Bounds on the magnetization curve of the spin-1/2 Heisenberg antiferromagnet on the centred pyrochlore lattice, J = (1, 1)

Spins 1/2 sit on the infinite centred pyrochlore lattice (an extra site inside every tetrahedron). Its 3D cell has six sites (A1 to A4, B1, B2), and A2(0,1,0) is A2 shifted by (0,1,0) cells. Each cell's 20 bonds form two symmetry classes:
class 1, J₁ = 1: A1–A2, A1–A2(0,1,0), A1–A3, A1–A3(1,0,0), A1–A4, A1–A4(0,0,−1), A2–A3, A2–A3(1,−1,0), A2–A4, A2–A4(0,−1,−1), A3–A4, A3–A4(−1,0,−1) (making a connected net)
class 2, J₂ = 1: A1–B1, A1–B2, A2–B1(0,−1,0), A2–B2, A3–B1(−1,0,0), A3–B2, A4–B1(0,0,1), A4–B2 (spokes, making a connected net)
H = Σ J Sᵢ·Sⱼ − h Σ Sᶻᵢ counts each bond once, with ħ = 1. Bound the ground-state energy per site e at every h ≥ 0, and the field h* at which all spins become polarized.

Decimal bounds and ranges are rounded outwards (lower ends down, upper ends up). Gaps and the trial energy's size come from the rounded bounds.

Let c₁, c₂ be the mean of ⟨S·S⟩ over each class, and m that of ⟨Sᶻ⟩, which by site letter is m = (2/3)m(A) + (1/3)m(B). Then e = 2c₁ + (4/3)c₂ − hm. A piece with total spin T has Tᶻ ≤ T, so any rising line under its levels, plotted against T, is an operator inequality in Tᶻ. Averaged over the piece's symmetry copies, it holds for these means in any state. S₁, S₂, … are a piece's spins as listed, and a sum of spins shares its letter with its quantum number.

The bond A1–A2 has levels −3/4, 1/4 at T = 0, 1, so c₁ ≥ max[−3/4, 2m(A) − 3/4].
The bond A1–B1 likewise gives c₂ ≥ max[−3/4, m(A) + m(B) − 3/4].
(a) On the 5-site simplex {A1, A2, A3, A4, B2}, T = S₁+…+S₅ gives (the sum of all pairs' products among S₁, S₂, S₃, S₄, S₅) = (1/2)T(T+1) − 15/8. Its lowest level for each T is −3/2, 0, 5/2 at T = 1/2, 3/2, 5/2, and Tᶻ averages to 4m(A) + m(B). So
  6c₁ + 4c₂ ≥ max[−3/2, 6m(A) + (3/2)m(B) − 9/4, 10m(A) + (5/2)m(B) − 15/4].

Minimizing e under these, with c₁ ≤ 1/4, c₂ ≤ 1/4, |m(A)| ≤ 1/2 and |m(B)| ≤ 1/2, gives a broken line:
h | optimal c₁, c₂ | optimal m(A), m(B) | e ≥
0 to 3 | −1/12, −1/4 | 0, 1/2 | −1/2 − (1/6)h
3 to 5 | 0, 0 | 1/4, 1/2 | −(1/3)h
above 5 | 1/4, 1/4 | 1/2, 1/2 | 5/6 − (1/2)h
As e is concave in h, and its slope is at least −1/2, only the corners need proof, each by a positive combination of the inequalities:
  h = 0: e = (2/3)(3c₁ + 2c₂) ≥ −1/2
  h = 3: e = (1/2)(−m(B)) + (1/6)(12c₁ + 8c₂ − 12m(A) − 3m(B)) ≥ −1/4 − 3/4 = −1
  h = 5: e = (5/6)(−m(B)) + (1/6)(12c₁ + 8c₂ − 20m(A) − 5m(B)) ≥ −5/12 − 5/4 = −5/3

Trial states give upper bounds. In the cone state the spins have azimuth 0° at A1, 0° at A2, 180° at A3, 240° at A4, 120° at B1, 120° at B2 in every cell, and one polar angle θ. So e ≤ −(5/24) sin²θ + (5/6) cos²θ − (1/2)h cos θ, which is least at cos θ = (6/25)h, up to 1.
State 1 has A1 and A2 down and the rest up: c₁ = −1/12, c₂ = 0 and m = 1/6, so e ≤ −1/6 − (1/6)h.
State 2 has A1 down and the rest up: c₁ = 0, c₂ = 1/8 and m = 1/3, so e ≤ 1/6 − (1/3)h.
State 3 has all spins up: c₁ = 1/4, c₂ = 1/4 and m = 1/2, so e ≤ 5/6 − (1/2)h.

The pieces are added one at a time below. Gaps are relative to 0.208, the size of the trial energy at h = 0. The last column is what the inequalities allow once e is at most the trial energy, before that is rounded.
h | e ≥ from bonds | with (a) | e ≤ | gap | m over its saturated value
0 | −2.500 | −0.500 | −0.208 (cone) | 140% | ≤ 0.53
1 | −2.500 | −0.667 | −0.333 (state 1) | 161% | ≤ 0.67
2 | −2.500 | −0.834 | −0.500 (state 2) | 161% | ≤ 0.78
3 | −2.500 | −1.000 | −0.833 (state 2) | 80% | 0.22 to 0.84
4 | −2.500 | −1.334 | −1.168 (cone) | 80% | 0.33 to 1.00

Above h = 5 the lower bound equals the polarized state's energy, so h* ≤ 5. The cone is lower than that state up to h = 25/6. Small tilts εu, with u = 1, 0, −1, 0, 0, 0 on A1, A2, A3, A4, B1, B2, do better. As Σ(uᵢ − uⱼ)² is 16 and 4 by class, they change a cell's energy by ε²/2 times hΣSᵢuᵢ² − ΣJSᵢSⱼ(uᵢ − uⱼ)² = h − 5, which is negative for h < 5. So h* = 5 exactly.